NH₃ torsion in ammonia–boron trifluoride: the A–E splitting

The NH₃ group of ammonia–boron trifluoride (SMILES [NH3+][B-](F)(F)F) turns about its N–B bond. In cm⁻¹, on 2π-periodic functions,

H = −6.23 d²/dφ² + V, V = 360(1 − cos 3φ)/2 − 7(1 − cos 6φ)/2.

V was fitted to MP2/def2-TZVPP energies along a relaxed scan, and F = 6.23 comes from the reduced moment of inertia; the rounded numbers define H.

H mixes the waves exp(imφ) only within a class of m modulo 3. Let E_A and E_E be the lowest levels for m ≡ 0 and m ≡ 1, and bound δ = E_E − E_A. All claims are about this model, not about experiment.

Bounds, including derived ones, are rounded outwards (lower ones down, upper ones up). Widths, ratios and the difference of two Ritz values come from the printed numbers.

With c = cos 3φ, V = 173 − 180c + 7c² ≥ 0. The positive function exp(bc) has local energy Hψ/ψ = V + 56.07(bc − b²(1 − c²)). At b = 1.1 that is 105.1553 − 118.323c + 74.8447c², least at c = 0.790, so by Barta's inequality both levels are at least 58.39.

In plane waves the diagonal is 6.23m² + 176.5, and m is coupled to m ± 3 by −90 and to m ± 6 by 1.75. For E_E keep the 3 waves m = −2, 1, 4, whose diagonal entries are 201.42, 182.73, 276.18. The lowest eigenvector of this block is about (0.550, 0.763, 0.341), and gives E_E ≤ 77.7.

Since V ≥ 0 and E_E ≤ 77.7, on the omitted waves H − E_E is at least the diagonal matrix 6.23m² − 77.7, which is 78.05 at m = −5, 227.57 at m = 7, 321.02 at m = −8 and 545.3 at m = 10, and larger beyond. Eliminating them (a Schur complement) therefore takes at most Σₘ H_am H_mb/(6.23m² − 77.7) from the block, as a matrix in a and b. The corners lose 90²/78.05 + 1.75²/321.02 = 103.79 at m = −2 and 90²/227.57 + 1.75²/545.3 = 35.599 at m = 4; the off-diagonal entries beside them lose −2.02 and −0.692, and the diagonal loses 0.0527 at m = 1. With 30.7 subtracted from its diagonal, the lowered block has the positive pivots 66.93, 36.32, 1.4. So E_E ≥ 30.7.

Keeping more waves of least |m| in each class gives:

waves | E_A | E_E | δ | width/final δ | time
1 | ≤ 176.5 | ≤ 182.8 | no bound | – | 1 ms
3 | [52.4, 74.9] | [30.7, 77.7] | [−45, 26] | 1700 | 7 ms
5 | [65.11, 65.59] | [64.94, 65.93] | [−0.7, 0.9] | 39 | 20 ms
7 | [65.2507, 65.2549] | [65.290, 65.302] | [0.035, 0.052] | 0.41 | 20 ms
9 | [65.251446, 65.251459] | [65.292682, 65.292730] | [0.041223, 0.041284] | 0.0015 | 40 ms
11 | [65.25144819, 65.25144821] | [65.29268840, 65.29268846] | [0.04124019, 0.04124027] | 1.9×10⁻⁶ | 60 ms

With 1 wave the omitted floor, 56.07 at |m| = 3, is not above the rounded upper bound 176.5, so E_A has no Schur bound. Barta's bound misses E_A by 6.9, or 170 times δ, and the Schur bound overtakes it with 5 waves. The two levels' brackets separate with 7 waves. The difference of two Ritz values is no bound: with 5 waves it is 0.34. For ammonia–boron trifluoride the splitting is 1.2363 to 1.2364 GHz, 0.00662 of the free rotor's value 6.23 cm⁻¹.

Changing one thing at a time:

change | waves | E_A | δ | lower end/0.04124019
ND₃ (F = 3.2) | 13 | [47.431, 47.432] | [0.0006855, 0.0006856] | 0.0166
NT₃ (F = 2.19) | 15 | [39.461, 39.462] | [3.414×10⁻⁵, 3.415×10⁻⁵] | 0.000828
cos 6φ term dropped | 11 | [67.300, 67.301] | [0.0389598, 0.0389603] | 0.945
coefficient 360 lowered to 310 | 11 | [59.984, 59.985] | [0.07582, 0.07583] | 1.84
coefficient 360 raised to 410 | 11 | [70.143, 70.144] | [0.02316, 0.02317] | 0.562

Without the term in cos 6φ H is Mathieu's operator with q = 360/56.07 ≈ 6.42055. The deep-well formula 336.42·√(2/π)·q^(3/4)·exp(−4√q) gives 0.04292, which is 1.10 times the certified 0.0389598.

Gaps and ratios use the printed bounds unless stated. Intermediate decimals and uncertified values are each rounded from full precision. The final splitting is the row with 11 waves.